Binary alloy on the compressed body-centred tetragonal lattice, with V₁, V₂, V₄ and W

The infinite compressed body-centred tetragonal lattice consists of the integer points (x, y, z) with all three coordinates even or all odd, with metric R² = 2x² + 2y² + z². Each site has an occupation n = 0 or 1, and H = Σ V nᵢnⱼ + Σ W nᵢnⱼnₖ, counting each pair once, with couplings labelled by symmetry class. A solute atom has n = 1, and a host atom n = 0. W acts on every image of the triangle (0,0,0), (2,0,0), (1,1,1) (8 per site).

class | R² | example | pairs per site
1 | 4 | (0,0,0) to (0,0,2) | 1
2 | 5 | (0,0,0) to (1,1,1) | 4
4 | 12 | (0,0,0) to (2,0,2) | 4

Bound the least energy per site E₀ at each concentration θ from 0 to 1, for (V₁, V₂, V₄, W) = (20, −9, 6, 5) and (4, 1, 1, 1).

With spatial averages θ = ⟨n⟩, P = ⟨nᵢnⱼ⟩ and T = ⟨nᵢnⱼnₖ⟩, the energy per site is E = V₁P₁ + 4V₂P₂ + 4V₄P₄ + 8WT. An inequality that holds in every state of a small cluster can be averaged over all the cluster's symmetry images. That makes it a linear constraint on these moments in any configuration, periodic or not. Below, a, b, c, … are the values on a cluster's sites, in order, and brackets give the classes of their pairs. Coexisting domains of two structures attain the chord between their points (θ, E). Kanamori's method proves a chord to be E₀ by writing E minus the chord as a sum of nonnegative terms.

For (20, −9, 6, 5), E = 20P₁ − 36P₂ + 24P₄ + 40T. A search of periodic cells suggests these structures, with moments (θ, P₁, P₂, P₄, T):
I: the pure host; (0, 0, 0, 0, 0); E = 0
II: solute atoms only at (0,0,0), with periods (1,1,1), (−1,−1,3), (−2,2,2) (4-site cell, space group C2/m); (1/4, 0, 1/16, 0, 0); E = −9/4
III: solute atoms only where 2x + 2y + z ≡ 0, 1, 5 mod 8 (8-site cell, space group I4mm); (3/8, 0, 1/8, 0, 1/16); E = −2
IV: solute atoms only at (0,0,−2), (0,0,0), (1,1,1), (1,3,1), (0,0,4), (0,2,4), with periods (2,2,0), (2,−2,0), (1,1,7) (14-site cell, space group Cmmm); (3/7, 1/14, 1/7, 0, 1/14); E = −6/7
V: solute atoms only where x − y ≡ 0 mod 4 (2-site cell, space group Cmmm); (1/2, 1/2, 1/4, 0, 0); E = 1
VI: host atoms only where 3x + 3y + 2z ≡ 0, 4 mod 12 (6-site cell, space group Cmmm); (2/3, 1/2, 5/12, 1/3, 1/6); E = 29/3
VII: host atoms only at (0,0,0), with periods (1,1,1), (−1,−1,3), (−2,2,2) (4-site cell, space group C2/m); (3/4, 1/2, 9/16, 1/2, 3/8); E = 67/4
VIII: host atoms only where 3x + 3y + 2z ≡ 0 mod 12 (6-site cell, space group Cmmm); (5/6, 2/3, 2/3, 2/3, 1/2); E = 76/3
IX: the pure solute; (1, 1, 1, 1, 1); E = 48

On the 5-site cluster a (0,0,0), b (2,0,0), c (1,1,1), d (0,0,2), e (2,0,2), add these lines, whose means follow the arrows:
  c → θ
  ad + be → 2P₁
  −(ac + bc + cd + ce) → −4P₂
  ae + bd → 2P₄
  abc + cde → 2T
Over 2⁵ states the least sum is 0, so L₁ = θ + 2P₁ − 4P₂ + 2P₄ + 2T ≥ 0.
Chord I–II is exact, as E + 9θ = 9L₁ + 2P₁ + 6P₄ + 22T ≥ 0.
On the octahedron a (0,0,0), b (2,0,0), c (1,−1,1), d (1,1,1), e (0,0,2), f (2,0,2), add:
  c + d − 2(a + b + e + f) → −6θ
  3(ae + bf) → 6P₁
  −(ac + ad + bc + bd + ce + cf + de + df) → −8P₂
  3(af + be) → 6P₄
  2(ab + ef) − 4cd → 0, in a further class 3, with R² = 8
  4(acd + bcd + cde + cdf) + abc + abd + cef + def → 20T
Over 2⁶ states the least sum is −2, so L₂ = 1 − 3θ + 3P₁ − 4P₂ + 3P₄ + 10T ≥ 0.
On the sites of L₂, add:
  2(c + d) − (a + b + e + f) → 0
  3(ae + bf) → 6P₁
  −2(ac + ad + bc + bd + ce + cf + de + df) → −16P₂
  3(af + be) → 6P₄
  ab + ef − 2cd → 0, in class 3
  2(abc + abd + acd + bcd + cde + cdf + cef + def) → 16T
Over 2⁶ states the least sum is −1, so L₃ = 1 + 6P₁ − 16P₂ + 6P₄ + 16T ≥ 0.
Chord II–III is exact, as E − (2θ − 11/4) = (2/3)L₂ + (25/12)L₃ + (11/2)P₁ + (19/2)P₄ ≥ 0.
On the sites of L₂, add:
  2(c + d) − 4(a + b + e + f) → −12θ
  4(ae + bf) → 8P₁
  −(ac + ad + bc + bd + ce + cf + de + df) → −8P₂
  4(af + be) → 8P₄
  4(ab + ef) − 8cd → 0, in class 3
  6(acd + bcd + cde + cdf) → 24T
Over 2⁶ states the least sum is −4, so L₄ = 1 − 3θ + 2P₁ − 2P₂ + 2P₄ + 6T ≥ 0.
On the sites of L₂, add:
  c + d − 2(a + b + e + f) → −6θ
  2(ae + bf) → 4P₁
  2(af + be) → 4P₄
  2(ab + ef) − 4cd → 0, in class 3
  2(acd + bcd + cde + cdf) − (abc + abd + cef + def) → 4T
Over 2⁶ states the least sum is −2, so L₅ = 1 − 3θ + 2P₁ + 2P₄ + 2T ≥ 0.
On the sites of L₂, add:
  2(c + d) − 2(a + b + e + f) → −4θ
  2(ae + bf) → 4P₁
  −(ac + ad + bc + bd + ce + cf + de + df) → −8P₂
  2(af + be) → 4P₄
  2(ab + ef) − 4cd → 0, in class 3
  2(acd + bcd + cde + cdf) → 8T
Over 2⁶ states the least sum is −2, so L₆ = 1 − 2θ + 2P₁ − 4P₂ + 2P₄ + 4T ≥ 0.
Chord III–IV is exact, as E − ((64/3)θ − 10) = (2/3)L₄ + (2/3)L₅ + (26/3)L₆ + 4P₄ ≥ 0.
On the sites of L₂, add:
  −2(a + b + e + f) → −8θ
  ae + bf → 2P₁
  af + be → 2P₄
  ab + ef − 2cd → 0, in class 3
  acd + bcd + cde + cdf → 4T
Over 2⁶ states the least sum is −3, so L₇ = 3 − 8θ + 2P₁ + 2P₄ + 4T ≥ 0.
Chord IV–V is exact, as E − (26θ − 12) = 9L₆ + L₇ + 4P₄ ≥ 0.
On (0,0,0), (2,0,2) [in class 4], L₈ = ⟨(1−a)(1−b)⟩ = 1 − 2θ + P₄ ≥ 0.
On the sites of L₂, add:
  2(c + d) − (a + b + e + f) → 0
  ae + bf → 2P₁
  −(ac + ad + bc + bd + ce + cf + de + df) → −8P₂
  af + be → 2P₄
  ab + ef − 2cd → 0, in class 3
  acd + bcd + cde + cdf → 4T
Over 2⁶ states the least sum is −1, so L₉ = 1 + 2P₁ − 8P₂ + 2P₄ + 4T ≥ 0.
Chord V–VI is exact, as E − (52θ − 25) = (11/2)L₇ + 4L₈ + (9/2)L₉ ≥ 0.
On (0,0,0), (2,0,0), (1,1,1) [ac, bc in class 2; abc in T], L₁₀ = ⟨c(1−a)(1−b)⟩ = θ − 2P₂ + T ≥ 0.
On the sites of L₂, add:
  −8(c + d) − 11(a + b + e + f) → −60θ
  4(ae + bf) → 8P₁
  ac + ad + bc + bd + ce + cf + de + df → 8P₂
  4(af + be) → 8P₄
  2(abc + abd + cef + def) + acd + bcd + cde + cdf → 12T
Over 2⁶ states the least sum is −28, so L₁₁ = 7 − 15θ + 2P₁ + 2P₂ + 2P₄ + 3T ≥ 0.
Chord VI–VII is exact, as E − (85θ − 47) = 4L₈ + (9/2)L₉ + (11/2)L₁₀ + (11/2)L₁₁ ≥ 0.
On (0,0,0), (0,0,2) [in class 1], L₁₂ = ⟨(1−a)(1−b)⟩ = 1 − 2θ + P₁ ≥ 0.
Chord VII–VIII is exact, as E − (103θ − 121/2) = 13L₈ + (47/2)L₁₀ + (11/2)L₁₁ + 9L₁₂ ≥ 0.
On (0,0,0), (1,1,1) [in class 2], L₁₃ = ⟨(1−a)(1−b)⟩ = 1 − 2θ + P₂ ≥ 0.
Chord VIII–IX is exact, as E − (136θ − 88) = 24L₈ + 40L₁₀ + 20L₁₂ + 44L₁₃ ≥ 0.

The formation energies E − 48θ are −57/4 (II), −20 (III), −150/7 (IV), −23 (V), −67/3 (VI), −77/4 (VII) and −44/3 (VIII). A linear program at fixed θ also bounds E₀, starting from the range that the one-site moment leaves each term alone (Fréchet's inequalities). The table gives its bound at the θ of II, III, IV, V, VI, VII and VIII as larger clusters are admitted, and the worst gap there, relative to the 6 by which V beats a random arrangement with the same θ, which has E = 7.

θ | 1/4 | 3/8 | 3/7 | 1/2 | 2/3 | 3/4 | 5/6 | gap
each term alone (Fréchet) | −9 | −27/2 | −108/7 | −18 | −28/3 | 5 | 58/3 | 317%
plus L on ≤ 3 sites | −9/2 | −27/4 | −54/7 | −9 | 8/3 | 14 | 76/3 | 167%
plus L on ≤ 5 sites | −9/4 | −27/8 | −27/7 | −9/2 | 8/3 | 14 | 76/3 | 117%
plus L on ≤ 6 sites | −9/4 | −2 | −6/7 | 1 | 29/3 | 67/4 | 76/3 | 0

For (4, 1, 1, 1), E = 4P₁ + 4P₂ + 4P₄ + 8T. The candidates are:
I: θ = 0, E = 0
X: solute atoms only where z ≡ 0 mod 3 (3-site cell, space group I4/mmm); (1/3, 0, 0, 0, 0); E = 0
IV: θ = 3/7, E = 10/7
XI: solute atoms only where 3x + 3y + 2z ≡ 0, 2, 8 mod 12 (6-site cell, space group Amm2); (1/2, 1/6, 1/6, 1/6, 1/12); E = 8/3
XII: host atoms only where x + y + z ≡ 0 mod 3 (3-site cell, space group C2/m); (2/3, 1/3, 5/12, 1/2, 1/6); E = 19/3
XIII: host atoms only where x + y + z ≡ 0 mod 4 (4-site cell, space group I4/mmm); (3/4, 1/2, 1/2, 3/4, 1/4); E = 9
VIII: θ = 5/6, E = 12
IX: θ = 1, E = 20

Chord I–X is exact, as E = 4P₁ + 4P₂ + 4P₄ + 8T ≥ 0.
On a (0,0,0), b (2,0,0), c (1,−1,1), d (1,1,1), e (0,0,2), add:
  −2(a + b + e) → −6θ
  2ae → 2P₁
  bc + bd → 2P₂
  2be → 2P₄
  2ab − 2cd → 0, in class 3
  2(acd + cde) − (abc + abd) → 2T
Over 2⁵ states the least sum is −2, so L₁₄ = 1 − 3θ + P₁ + P₂ + P₄ + T ≥ 0.
On the sites of L₂, add:
  −2(c + d) − 8(a + b + e + f) → −36θ
  4(ae + bf) → 8P₁
  ac + ad + bc + bd + ce + cf + de + df → 8P₂
  4(af + be) → 8P₄
  4(ab + ef) − 8cd → 0, in class 3
  6(acd + bcd + cde + cdf) → 24T
Over 2⁶ states the least sum is −12, so L₁₅ = 3 − 9θ + 2P₁ + 2P₂ + 2P₄ + 6T ≥ 0.
Chord X–IV is exact, as E − (15θ − 5) = 2L₁₄ + L₁₅ ≥ 0.
On the sites of L₂, add:
  −(c + d) − 4(a + b + e + f) → −18θ
  2(ae + bf) → 4P₁
  ac + ad + bc + bd + ce + cf + de + df → 8P₂
  2(af + be) → 4P₄
  2(ab + ef) − 4cd → 0, in class 3
  2(acd + bcd + cde + cdf) − (abc + abd + cef + def) → 4T
Over 2⁶ states the least sum is −6, so L₁₆ = 3 − 9θ + 2P₁ + 4P₂ + 2P₄ + 2T ≥ 0.
Chord IV–XI is exact, as E − ((52/3)θ − 6) = (2/3)L₇ + (2/3)L₁₅ + (2/3)L₁₆ ≥ 0.
On a (1,−1,−1), b (1,1,−1), c (0,0,0), d (2,0,0), e (1,−1,1), f (1,1,1), g (0,0,2), k (2,0,2), add:
  −4(a + b) − 8(g + k) − 12(e + f) − 13(c + d) → −74θ
  4(cg + dk) + 2(ae + bf) → 12P₁
  4(ce + cf + de + df) → 16P₂
  4(ck + dg) + 2(af + be) → 12P₄
  4(efg + efk + egk + fgk) + 2(acd + bcd + cde + cdf) + abc + abd + cef + def → 28T
Over 2⁸ states the least sum is −28, so L₁₇ = 14 − 37θ + 6P₁ + 8P₂ + 6P₄ + 14T ≥ 0.
On a cluster of 6 sites, optimized weights (not listed), checked on all 2⁶ states, give L₁₈ = 24 − 63θ + 10P₁ + 16P₂ + 10P₄ + 18T ≥ 0.
Chord XI–XII is exact, as E − (22θ − 25/3) = (2/3)L₇ + (1/6)L₁₇ + (1/6)L₁₈ ≥ 0.
On the tetrahedron a (0,0,0), b (2,0,0), c (1,−1,1), d (1,1,1), add:
  −(a + b + c + d) → −4θ
  abc + abd + acd + bcd → 4T
Over 2⁴ states the least sum is −2, so L₁₉ = 1 − 2θ + 2T ≥ 0.
Chord XII–XIII is exact, as E − (32θ − 15) = 2L₁₁ + L₁₉ ≥ 0.
Chord XIII–VIII is exact, as E − (36θ − 18) = 2L₁₀ + 2L₁₁ + 4L₁₃ ≥ 0.
Chord VIII–IX is exact, as E − (48θ − 28) = 4L₈ + 8L₁₀ + 4L₁₂ + 20L₁₃ ≥ 0.
The formation energies E − 20θ are −20/3 (X), −50/7 (IV), −22/3 (XI), −7 (XII), −6 (XIII) and −14/3 (VIII).

The searches whose results were kept took 3 s.